Testing second-order perturbation theory for a Coulomb-plus-cubic potential in four dimensions

(a) A particle in four dimensions has H = −∇² + V with V = r³/10 − 18/r (ħ²/2m = 1). E₀ is its lowest energy with angular momentum ℓ = 3. Let C be the energy through second order in P = r³/10. First order is too high and the second-order term is negative, which suggests E₀ ≥ C. Prove or refute this.
(b) As in (a), with V = r³/6 − 18/r and P = r³/6.

Bounds are rounded outwards (lower ones down, upper ones up), and in the proof C is rounded towards E₀. Gaps and percentages come from the rounded numbers as printed.

(a) Writing ψ = r³Yf(r), with Y a spherical harmonic, makes f a radial function in 10 dimensions, with ∇²f = f″ + 9f′/r and weight r⁹.

Without P the state is φ = e^(−2r), at energy −4. Averaging over the normalized φ², ⟨rⁿ⁺¹⟩/⟨rⁿ⟩ = (n + 10)/4, so ⟨r²⟩ = 55/8, ⟨r³⟩ = 165/8, ⟨r⁴⟩ = 2145/32, ⟨r⁵⟩ = 15015/64, ⟨r⁶⟩ = 225225/256 and ⟨r⁷⟩ = 225225/64. Then the first order is ⟨r³/10⟩ = 33/16. The correction gφ solves −∇²g + 4g′ = 33/16 − r³/10, and matching powers gives g = −r⁴/160 − r³/40 − 33r²/320. The second order is
  ⟨g(P − 33/16)⟩ = ⟨−r⁷/1600 − r⁶/400 − 33r⁵/3200 + 33r⁴/2560 + 33r³/640 + 1089r²/5120⟩ = −9009/4096 − 9009/4096 − 99099/40960 + 14157/16384 + 1089/1024 + 11979/8192 = −280863/81920
so C = −4 + 33/16 − 280863/81920 < −5.366.

For real W(r), integrating ‖f′ + Wf‖² by parts gives H = A†A + U, with A = d/dr + W and U = V + div W − W², where div W = W′ + 9W/r (it is enough to treat f that vanish near r = 0). As A†A ≥ 0, E₀ ≥ inf U, and a number lies under U if the difference can be written with no negative term. With W = a, U = r³/10 − a² + (9a − 18)/r, and inf U is largest near a = 2.41. For W = 5/2,
  div W = 45/(2r) and W² = 25/4
  U = r³/10 − 25/4 + 9/(2r)
  r(U + 13/4) = r⁴/10 − 3r + 9/2 = (r − 2)²(r²/10 + 2r/5 + 11/10) + (1/10)(r − 1)² ≥ 0
so E₀ ≥ −13/4 = −3.25. That exceeds C, so the claim is true here.

Upper bound. The mean energy of any trial state is at least E₀. Take f = φ = r^(3/2) e^(−10r/3), so that f′/φ = 3/(2r) − 10/3. Averaging over the normalized φ², ⟨rⁿ⁺¹⟩/⟨rⁿ⟩ = 3(n + 13)/20, so ⟨1/r²⟩ = 100/297, ⟨1/r⟩ = 5/9 and ⟨r³⟩ = 7371/800. Then
  kinetic = ⟨100/9 − 10/r + 9/(4r²)⟩ = 100/9 − 50/9 + 25/33 = 625/99
  potential = ⟨r³/10 − 18/r⟩ = 7371/8000 − 10 = −72629/8000
and E₀ ≤ 625/99 − 72629/8000 < −2.765.

So −3.250 ≤ E₀ ≤ −2.765, a gap of 7.6% of the kinetic energy (6.38). Numerically (uncertified) E₀ ≈ −2.7838. On the same scale the lower bound misses it by 7.3%, and the upper by 0.29%. C ≈ −5.3660 lies below the numerical E₀ by 40% of that scale.

(b) Without P the state is φ = e^(−2r), at energy −4. Averaging over the normalized φ², ⟨rⁿ⁺¹⟩/⟨rⁿ⟩ = (n + 10)/4, so ⟨r²⟩ = 55/8, ⟨r³⟩ = 165/8, ⟨r⁴⟩ = 2145/32, ⟨r⁵⟩ = 15015/64, ⟨r⁶⟩ = 225225/256 and ⟨r⁷⟩ = 225225/64. Then the first order is ⟨r³/6⟩ = 55/16. The correction gφ solves −∇²g + 4g′ = 55/16 − r³/6, and matching powers gives g = −r⁴/96 − r³/24 − 11r²/64. The second order is
  ⟨g(P − 55/16)⟩ = ⟨−r⁷/576 − r⁶/144 − 11r⁵/384 + 55r⁴/1536 + 55r³/384 + 605r²/1024⟩ = −25025/4096 − 25025/4096 − 55055/8192 + 39325/16384 + 3025/1024 + 33275/8192 = −156035/16384
so C = −4 + 55/16 − 156035/16384 < −10.086.

With W = a, U = r³/6 − a² + (9a − 18)/r, and inf U is largest near a = 2.54. For W = 5/2,
  div W = 45/(2r) and W² = 25/4
  U = r³/6 − 25/4 + 9/(2r)
  r(U + 23/8) = r⁴/6 − 27r/8 + 9/2 = r(r − 3/2)²(r/6 + 1/2) + (9/8)(r − 2)² ≥ 0
so E₀ ≥ −23/8 = −2.875. That exceeds C, so the claim is true here.

Upper bound. Take f = φ = r^(3/2) e^(−7r/2), so that f′/φ = 3/(2r) − 7/2. Averaging over the normalized φ², ⟨rⁿ⁺¹⟩/⟨rⁿ⟩ = (n + 13)/7, so ⟨1/r²⟩ = 49/132, ⟨1/r⟩ = 7/12 and ⟨r³⟩ = 390/49. Then
  kinetic = ⟨49/4 − 21/(2r) + 9/(4r²)⟩ = 49/4 − 49/8 + 147/176 = 1225/176
  potential = ⟨r³/6 − 18/r⟩ = 65/49 − 21/2 = −899/98
and E₀ ≤ 1225/176 − 899/98 = −19087/8624 < −2.213.

So −2.875 ≤ E₀ ≤ −2.213, a gap of 9.2% of the kinetic energy (7.18). Numerically (uncertified) E₀ ≈ −2.2427. On the same scale the lower bound misses it by 8.8%, and the upper by 0.41%. C ≈ −10.0861 lies below the numerical E₀ by 109% of that scale.